Anticommutation bounds for Ising bonds with mixed axes in a field on a tube of 3 stacked squares

With Pauli matrices X, Y, Z on 12 sites, H is the sum of
−XᵢXⱼ on i–j = 1–2, 1–4, 1–5, 2–3, 3–4, 3–7, 6–10, 8–12, 9–10, 9–12, 10–11, 11–12
−ZᵢZⱼ on i–j = 5–6, 5–8, 6–7, 7–8
−YᵢYⱼ on i–j = 2–6, 4–8, 5–9, 7–11
−2Zᵢ on every site
Bound its lowest eigenvalue E₀.

Bounds, including those on the stars' eigenvalues, are rounded outwards (lower ones down, upper ones up). Percentages come from the printed bounds.

The 32 terms alone give E₀ ≥ −20×1 − 12×2 = −44. If strings P anticommute in pairs, (Σ cP)² = Σ c². Split H into such groups, and add up their minima:
  −X₁X₂ − 2Z₁ ≥ −√5
  −X₁X₄ − 2Z₄ ≥ −√5
  −X₁X₅ − Y₅Y₉ − 2Z₅ ≥ −√6
  −X₂X₃ − 2Z₂ ≥ −√5
  −X₃X₄ − 2Z₃ ≥ −√5
  −X₃X₇ − 2Z₇ ≥ −√5
  −X₆X₁₀ − Y₂Y₆ − 2Z₆ ≥ −√6
  −X₈X₁₂ − Y₄Y₈ − 2Z₈ ≥ −√6
  −X₉X₁₀ − 2Z₉ ≥ −√5
  −X₉X₁₂ − 2Z₁₂ ≥ −√5
  −X₁₀X₁₁ − 2Z₁₀ ≥ −√5
  −X₁₁X₁₂ − Y₇Y₁₁ − 2Z₁₁ ≥ −√6
  the 4 terms left, one by one, ≥ −4
So E₀ ≥ −8×√5 − 4×√6 − 4×1 ≥ −31.687.

Halving some terms between two groups does better:
  −X₁X₂ − 2Z₁ ≥ −√5
  −X₁X₄ − 0.5Y₄Y₈ − 2Z₄ ≥ −√5.25
  −0.5X₁X₅ − Z₅Z₈ ≥ −√1.25
  −0.5X₁X₅ − 0.5Y₅Y₉ − 2Z₅ ≥ −√4.5
  −X₂X₃ − 0.5Y₂Y₆ − 2Z₂ ≥ −√5.25
  −X₃X₄ − 2Z₃ ≥ −√5
  −0.5X₃X₇ − Z₆Z₇ ≥ −√1.25
  −0.5X₃X₇ − 0.5Y₇Y₁₁ − 2Z₇ ≥ −√4.5
  −0.5X₆X₁₀ − Z₅Z₆ ≥ −√1.25
  −0.5X₆X₁₀ − 0.5Y₂Y₆ − 2Z₆ ≥ −√4.5
  −0.5X₈X₁₂ − Z₇Z₈ ≥ −√1.25
  −0.5X₈X₁₂ − 0.5Y₄Y₈ − 2Z₈ ≥ −√4.5
  −X₉X₁₀ − 2Z₁₀ ≥ −√5
  −X₉X₁₂ − 0.5Y₅Y₉ − 2Z₉ ≥ −√5.25
  −X₁₀X₁₁ − 0.5Y₇Y₁₁ − 2Z₁₁ ≥ −√5.25
  −X₁₁X₁₂ − 2Z₁₂ ≥ −√5
So E₀ ≥ −4×√5 − 4×√5.25 − 4×√1.25 − 4×√4.5 ≥ −31.067.

Or split H into stars, each with the field on a site and half of each of its bonds. Their lowest eigenvalues are at least −2.501 for {1,3,10,12}, −2.292 for {2,4,9,11} and −3.083 for {5,6,7,8}, so E₀ ≥ −31.504.

From above, take a stabilizer state with Z₁ = Z₂ = Z₃ = Z₄ = Z₅ = Z₆ = Z₇ = Z₈ = Z₉ = Z₁₀ = Z₁₁ = Z₁₂ = +1. Then Z₅Z₆ = Z₅·Z₆ = +1, Z₅Z₈ = Z₅·Z₈ = +1, Z₆Z₇ = Z₆·Z₇ = +1 and Z₇Z₈ = Z₇·Z₈ = +1. The other 16 terms average 0, as each anticommutes with one of these (X₁X₂ with Z₁, X₁X₄ with Z₁, X₁X₅ with Z₁, X₂X₃ with Z₂, X₃X₄ with Z₃, X₃X₇ with Z₃, X₆X₁₀ with Z₆, X₈X₁₂ with Z₈, …). So E₀ ≤ −12×2 − 4×1 = −28.

A Lanczos vector on 4096 states certifies E₀ ≤ −29.74406. Relative to that upper bound, the groups are 4.4% off, the stars 5.9% and the stabilizer state 5.9%. A moment bound minimizes ⟨H⟩ requiring only ⟨O†O⟩ ≥ 0, for O in the span of 1 and:
  the 36 single Paulis (48 moments after symmetry): E₀ ≥ −30.210, 1.6% off
  the 32 terms, knowing only which anticommute (Lovász): E₀ ≥ −30.905, 3.9% off
  the terms, with their true products (76 moments): E₀ ≥ −30.748, 3.4% off
  + all strings on a site or bond (615 moments, 1 s): E₀ ≥ −29.7461, 0.0069% off
  + products of touching terms (850 moments, 2 s): E₀ ≥ −29.7456, 0.0052% off
  + products of any two terms (3369 moments, 130 s): E₀ ≥ −29.7442, <0.001% off

Uncertified means of each type of term:
term | Lovász | last relaxation | a ground state
XX | 0.399 | 0.250 | 0.250
ZZ | 0.933 | 0.946 | 0.946
YY | 0.182 | 0.155 | 0.155
Z | 0.902 | 0.930 | 0.931